Keeping one direction of a positive remainder for a cosh-type well in three-dimensional hyperbolic space

(a) A particle in three-dimensional hyperbolic space of curvature −1 has H = −∇² + V with V = 9 cosh²r + 2 sech⁴r (ħ²/2m = 1), where r is the distance from a fixed point. E₀ is its lowest energy. Compare V with a solvable potential, then improve that bound by the Cauchy–Schwarz inequality.
(b) As in (a), with V = 9 cosh²r + 10 sech⁴r.

Bounds are rounded outwards (lower ones down, upper ones up). Percentages come from the rounded numbers as printed.

(a) The ground state has no node, so work among radial states. Here ∇²ψ = ψ″ + 2ψ′ coth r, with weight sinh²r. Put y = sech²r ∈ (0, 1], so that y′ = −2y tanh r, tanh²r = 1 − y and V = 9/y + 2y².

With the Pöschl–Teller potential V₀ = −143y/4, H₀ has levels eₙ = 1 − (9/2 − 2n)² for n < 9/4, and a continuum from 1. It has φ = (sech r)^(11/2) at energy e₀ = −77/4 and a gap Δ = 14 above it. The remainder P = V − V₀ − 145/4 is nonnegative,
  y(V − V₀ − 145/4) = 9 − 145y/4 + 143y²/4 + 2y³ = (y − 1/2)²(135/4 + 2y) + 4(y − 3/8)² ≥ 0
and dropping it gives E₀ ≥ −77/4 + 145/4 = 17.

Keep instead P ≥ |Pφ⟩⟨Pφ|/⟨P⟩ and H₀ ≥ e₀ + Δ(1 − |φ⟩⟨φ|). Their sum exceeds e₀ by at least the lower eigenvalue δ of a 2 × 2 matrix on the span of φ and Pφ, with trace Δ + ⟨P²⟩/⟨P⟩ and determinant Δ⟨P⟩. Averaging over the normalized φ², ⟨yⁿ⁺¹⟩/⟨yⁿ⟩ = (2n + 9)/(2(n + 6)), so ⟨1/y²⟩ = 16/7, ⟨1/y⟩ = 10/7, ⟨y⟩ = 3/4, ⟨y²⟩ = 33/56, ⟨y³⟩ = 429/896 and ⟨y⁴⟩ = 715/1792. Then
  ⟨P⟩ = ⟨9/y − 145/4 + 143y/4 + 2y²⟩ = 90/7 − 145/4 + 429/16 + 33/28 = 515/112
  ⟨P²⟩ = ⟨81/y² − 1305/(2y) + 31321/16 − 20447y/8 + 18129y²/16 + 143y³ + 4y⁴⟩ = 1296/7 − 6525/7 + 31321/16 − 61341/32 + 598257/896 + 61347/896 + 715/448 = 14075/448
  trace = 14 + (14075/448)/(515/112) = 8583/412 and determinant = 515/8
so E₀ ≥ 17 + δ = 17 + 8583/824 − √((8583/824)² − 515/8) > 20.77. From above, φ itself gives E₀ ≤ 17 + 515/112 = 2419/112 < 21.60.

Take ψ = (1 − y/2)φ with φ = (sech r)^(11/2), so that ψ′/φ = (15y/4 − 11/2) tanh r. With the same moments,
  norm = ⟨1 − y + y²/4⟩ = 1 − 3/4 + 33/224 = 89/224
  kinetic = ⟨121/4 − 143y/2 + 885y²/16 − 225y³/16⟩ = 121/4 − 429/8 + 29205/896 − 96525/14336 = 5093/2048
  potential = ⟨9/y − 9 + 9y/4 + 2y² − 2y³ + y⁴/2⟩ = 90/7 − 9 + 27/16 + 33/28 − 429/448 + 715/3584 = 21379/3584
and E₀ ≤ (5093/2048 + 21379/3584)/(89/224) = 121167/5696 < 21.28.

So 20.77 ≤ E₀ ≤ 21.28, a gap of 5.0% of the zero-point energy (10.2). Numerically (uncertified) E₀ ≈ 21.176. On the same scale the lower bounds 17.00 and 20.77 miss it by 41% and 4.0%, and the upper bounds 21.60 and 21.28 by 4.2% and 1.0%. The projection recovers 90% of what dropping P lost.

(b) Put y = sech²r ∈ (0, 1], so that y′ = −2y tanh r, tanh²r = 1 − y and V = 9/y + 10y².

With the Pöschl–Teller potential V₀ = −143y/4, H₀ has levels eₙ = 1 − (9/2 − 2n)² for n < 9/4, and a continuum from 1. It has φ = (sech r)^(11/2) at energy e₀ = −77/4 and a gap Δ = 14 above it. The remainder P = V − V₀ − 38 is nonnegative,
  y(V − V₀ − 38) = 9 − 38y + 143y²/4 + 10y³ = (y − 1/2)²(9 + 10y) + (147/4)(y − 3/7)² ≥ 0
and dropping it gives E₀ ≥ −77/4 + 38 = 75/4.

Averaging over the normalized φ², ⟨yⁿ⁺¹⟩/⟨yⁿ⟩ = (2n + 9)/(2(n + 6)), so ⟨1/y²⟩ = 16/7, ⟨1/y⟩ = 10/7, ⟨y⟩ = 3/4, ⟨y²⟩ = 33/56, ⟨y³⟩ = 429/896 and ⟨y⁴⟩ = 715/1792. Then
  ⟨P⟩ = ⟨9/y − 38 + 143y/4 + 10y²⟩ = 90/7 − 38 + 429/16 + 165/28 = 121/16
  ⟨P²⟩ = ⟨81/y² − 684/y + 4175/2 − 2537y + 8289y²/16 + 715y³ + 100y⁴⟩ = 1296/7 − 6840/7 + 4175/2 − 7611/4 + 273537/896 + 306735/896 + 17875/448 = 35963/448
  trace = 14 + (35963/448)/(121/16) = 83395/3388 and determinant = 847/8
so E₀ ≥ 75/4 + δ = 75/4 + 83395/6776 − √((83395/6776)² − 847/8) > 24.30. From above, φ itself gives E₀ ≤ 75/4 + 121/16 = 421/16 < 26.32.

Take ψ = (1 − y/2)φ with φ = sech⁵r, so that ψ′/φ = (7y/2 − 5) tanh r. Averaging over the normalized φ², ⟨yⁿ⁺¹⟩/⟨yⁿ⟩ = 2(n + 4)/(2n + 11), so ⟨1/y⟩ = 3/2, ⟨y⟩ = 8/11, ⟨y²⟩ = 80/143, ⟨y³⟩ = 64/143 and ⟨y⁴⟩ = 896/2431. Then
  norm = ⟨1 − y + y²/4⟩ = 1 − 8/11 + 20/143 = 59/143
  kinetic = ⟨25 − 60y + 189y²/4 − 49y³/4⟩ = 25 − 480/11 + 3780/143 − 784/143 = 331/143
  potential = ⟨9/y − 9 + 9y/4 + 10y² − 10y³ + 5y⁴/2⟩ = 27/2 − 9 + 18/11 + 800/143 − 640/143 + 2240/2431 = 39755/4862
and E₀ ≤ (331/143 + 39755/4862)/(59/143) = 51009/2006 < 25.43.

So 24.30 ≤ E₀ ≤ 25.43, a gap of 15% of the zero-point energy (7.55). Numerically (uncertified) E₀ ≈ 25.168. On the same scale the lower bounds 18.75 and 24.30 miss it by 85% and 11%, and the upper bounds 26.32 and 25.43 by 15% and 3.5%. The projection recovers 86% of what dropping P lost.